Ground state of 18 particles with the Yukawa repulsion exp(−2r)/r on a ring torus

18 identical classical particles lie on the torus (ρ − 1.25)² + z² = 1 (ρ is the distance from the z axis). Each of the 153 pairs adds v = exp(−2r)/r, with r the straight-line distance. Enclose the lowest energy E₀ over all configurations.

Bounds are rounded outwards (lower ones down, upper ones up). Gaps come from the printed bounds.

The tangent in r² at r = 3.27 gives v ≥ 0.002107 − 0.00015575r² (rounded outwards). All points lie in a ball of squared radius 5.0625, so Σ_pairs r² ≤ 1640.25, and E₀ ≥ 0.06. A regular 18-gon at ρ = 2.25 has the distances 0.781, 1.539, 2.25, 2.893, 3.447, 3.897, 4.229, 4.432, 4.5. Unrounded, they give v = 0.2682, 0.02992, 0.004937, 0.001062, 0.0002940, 0.0001057, 5.022×10⁻⁵, 3.193×10⁻⁵, 2.742×10⁻⁵, so E₀ ≤ 5.49.

The best of 600 numerical descents (point group D3h), with its particles grouped by place on the meridian, and with distances and energies from the unrounded positions:
particles | ρ | z | azimuths φ (°) | nearest r | Σv within
3 | 1.148 | 0.995 | 99 219 339 | 1.597 | 0.02829
3 | 1.89 | 0.768 | 39 159 279 | 1.536 | 0.00131
6 | 2.25 | 0 | 0 78 120 198 240 318 | 1.597 | 0.07750
3 | 1.89 | −0.768 | 39 159 279 | 1.536 | 0.00131
3 | 1.148 | −0.995 | 99 219 339 | 1.597 | 0.02829
Pairs between rows add 0.13113 (1 with 2), 0.16319 (1 with 3), 0.02064 (1 with 4), 0.03589 (1 with 5), 0.15494 (2 with 3), 0.09170 (2 with 4), 0.02064 (2 with 5), 0.15494 (3 with 4), 0.16319 (3 with 5), 0.13113 (4 with 5). The total, verified and rounded up, gives E₀ ≤ 1.2041.

Let K(x, x′) = Σ_m K_m(s, s′) cos m(φ − φ′), s being the place on the meridian. If each K_m is a positive semidefinite form in a few functions of s, then Σ_ij K, with i = j included, is a sum of squares. Subtracting it and sharing the one-body terms among the pairs gives E₀ ≥ 153 min [v − 2K(x, x′) + W(x) + W(x′)] with W = −K(x, x)/17. With functions adapted to the trial configuration above, a semidefinite program picks K at sampled positions, and the minimum is then bounded rigorously on small cells that cover all positions. Its dual, the relaxed optimum, is a pair distribution that no configuration need have. The table gives its (uncertified) particle count and mean z in zones cut midway between the rows above, omitting zones with under 0.01 and merging neighbours whose means nearly coincide. Gaps are relative to 18a|v′(a)| = 1.93, with a = 1.60 the median nearest distance.
functions for m = 0, 1, … | relaxed optimum | lower bound | gap | seconds
4 2 1 1 | 1.76 at 0.98, 6.31 at 0.8, 2.38 at −0.05, 7.55 at −0.89 | 0.574 | 33% | 4.5
6 3 2 2 1 | 3.98 at 0.99, 1.56 at 0.84, 6.73 at 0.01, 1.08 at −0.78, 4.65 at −0.98 | 0.858 | 18% | 4.1
8 5 4 3 3 2 1 | 3.27 at 0.96, 2.68 at 0.79, 6.04 at 0.01, 2.9 at −0.79, 3.11 at −0.96 | 1.1574 | 2.4% | 5.0
10 9 7 6 5 4 3 2 1 1 | 3.36 at 0.96, 2.68 at 0.7, 5.7 at 0.02, 3.13 at −0.71, 3.13 at −0.96 | 1.1978 | 0.33% | 8.4
13 12 11 9 8 7 6 5 4 3 3 2 1 1 | 3 at 0.99, 3 at 0.77, 6 at ≈0, 3 at −0.77, 3 at −0.99 | 1.2017 | 0.12% | 20

A harmonic costs nothing on a thin ring where its own sum vanishes. On the trial's largest row, the unrounded angles give Σ_ij cos m(φ − φ′) = 0, 0, 7.33, 0, 0, 12.66, 0, 0, 35.01, 0, 0, 3.17, 0 for m = 1 to 13. Most of the best kernel's gap of 0.0024 is lost in passing from sampled positions to whole cells.

In all, 1.2017 ≤ E₀ ≤ 1.2041, a gap of 0.12% against the tangent's 59%.